Ground-state bootstrap of two planar rotors with antiferromagnetic coupling

The angles φⱼ have period 2π, and nⱼ = −i ∂/∂φⱼ has no cut-off. H = n₁² + n₂² + V, with
  V = 2 cos 2φ₁ + 6 cos(φ₁ − φ₂) + 2 cos 2φ₂.
Bound the ground energy E₀ on both sides.

Bounds are rounded outwards (lower ones down, upper ones up). Gaps and growth factors come from the printed numbers.

The ground state is invariant under (φ₁, φ₂) → (−φ₁, −φ₂), (φ₁, φ₂) → (φ₁ + π, φ₂ + π) and (φ₁, φ₂) → (φ₂, φ₁). For an angle θ, write i[H, θ] = 2κm with [θ, m] = i, and V′ = i[m, V]. The stationarity of m sin tθ is the recursion 2κt⟨m cos tθ m⟩ = ⟨V′ sin tθ⟩ − ½κt³⟨cos tθ⟩. For instance, at t = 1:
  θ = 2φ₁: κ = 4, m = 0.5n₁, V′ = −2 sin 2φ₁ − 3 sin(φ₁ − φ₂)
    ⟨m cos θ m⟩ = (−2 − 4⟨cos 2φ₁⟩ − 3⟨cos(φ₁ + φ₂)⟩ + 2⟨cos 4φ₁⟩ + 3⟨cos(3φ₁ − φ₂)⟩)/16
  θ = φ₁ − φ₂: κ = 2, m = 0.5n₁ − 0.5n₂, V′ = −2 sin 2φ₁ − 6 sin(φ₁ − φ₂) + 2 sin 2φ₂
    ⟨m cos θ m⟩ = −0.75 − 0.5⟨cos(φ₁ + φ₂)⟩ − 0.25⟨cos(φ₁ − φ₂)⟩ + 0.25⟨cos(3φ₁ − φ₂)⟩ + 0.75⟨cos(2φ₁ − 2φ₂)⟩ + 0.25⟨cos(φ₁ − 3φ₂)⟩

For a real periodic F, H is the local energy ε = (H exp F)/exp F plus a positive form in the operators ∂ⱼ − ∂ⱼF. Take
  F = −0.4 cos 2φ₁ − 0.7 cos(φ₁ − φ₂) − 0.4 cos 2φ₂
  ∂₁F = 0.8 sin 2φ₁ + 0.7 sin(φ₁ − φ₂)
  ∂₂F = −0.7 sin(φ₁ − φ₂) + 0.8 sin 2φ₂
  ε = −1.13 + 0.4 cos 2φ₁ − 1.12 cos(φ₁ + φ₂) + 4.6 cos(φ₁ − φ₂) + 0.4 cos 2φ₂ + 0.32 cos 4φ₁ + 0.56 cos(3φ₁ − φ₂) + 0.49 cos(2φ₁ − 2φ₂) + 0.56 cos(φ₁ − 3φ₂) + 0.32 cos 4φ₂
A sum of squares proves ε ≥ −6.13, so E₀ ≥ −6.13. With more harmonics,
  F = −0.3 cos 2φ₁ + 0.32 cos(φ₁ + φ₂) − 1.29 cos(φ₁ − φ₂) − 0.3 cos 2φ₂ − 0.06 cos(3φ₁ − φ₂) − 0.06 cos(φ₁ − 3φ₂)
  ε = −2.1625 + 0.4904 cos 2φ₁ − 0.908 cos(φ₁ + φ₂) + 3.588 cos(φ₁ − φ₂) + 0.4904 cos 2φ₂ + 0.1416 cos 4φ₁ − 0.228 cos(3φ₁ + φ₂) + 0.174 cos(3φ₁ − φ₂) + 0.0808 cos(2φ₁ + 2φ₂) + 1.7409 cos(2φ₁ − 2φ₂) − 0.228 cos(φ₁ + 3φ₂) + 0.174 cos(φ₁ − 3φ₂) + 0.1416 cos 4φ₂ + 0.108 cos(5φ₁ − φ₂) + 0.3096 cos(4φ₁ − 2φ₂) + 0.072 cos(3φ₁ − 3φ₂) + 0.3096 cos(2φ₁ − 4φ₂) + 0.108 cos(φ₁ − 5φ₂) + 0.018 cos(6φ₁ − 2φ₂) + 0.0216 cos(4φ₁ − 4φ₂) + 0.018 cos(2φ₁ − 6φ₂)
Now ε ≥ −5.62, so E₀ ≥ −5.62.

At level L, an operator O combines products of up to L of V's exponentials, and of up to L − 1 with one nⱼ. Every state has ⟨O†O⟩ ≥ 0, and the ground state is stationary and has ⟨O†[H, O]⟩ ≥ 0 too. The least and greatest ⟨H⟩ that they allow bound E₀, by exactly checked semidefinite duals. The gap is from the lower bound to the best trial energy, relative to the zero-point energy, E₀ − min V ≈ 4.71.

L | operators | lower, from ⟨O†O⟩ alone | lower | upper | gap | seconds
1 | 9 | −5.73 | −5.67 | none | 0.080 | 0.1
2 | 35 | −5.325 | −5.2998 | −3.91 | 0.0016 | 0.3
3 | 85 | −5.2973 | −5.292145 | −5.18 | 6.6×10⁻⁶ | 2

Trial states give E₀ ≤ −5.12 (a product state) and E₀ ≤ −5.292114 (all |nⱼ| ≤ 15). With constraints left out at level 2:

restriction | lower | distance from the best trial energy grows by
no exponential multiplies an nⱼ | −5.375 | ×11
only multiples of one term's angle | −5.318 | ×3.4
no product of two exponentials | −5.344 | ×6.8
no new operator uses 2φ₁ or 2φ₂ | −5.48 | ×24
no new operator uses φ₁ − φ₂ | −5.337 | ×5.8

The constraints bound other means too. The last two columns are uncertified.

mean of | certified at level 2, with ⟨H⟩ ≤ the trial energy | an optimum of ⟨O†O⟩ ≥ 0 at level 1 | product state
cos(φ₁ − φ₂) | [−0.8321, −0.8276] | −0.83 | −0.80
cos 2φ₁ | [−0.608, −0.589] | −0.61 | −0.64
n₁² | [1.022, 1.065] | 0.85 | 1.10
n₁n₂ | [−0.321, −0.288] | −0.28 | 0 within 10⁻⁴

The harmonic approximation min V + ½Σω, with min V ≈ −10 and ω ≈ 4, 6.32, gives −4.84, which is provably too high.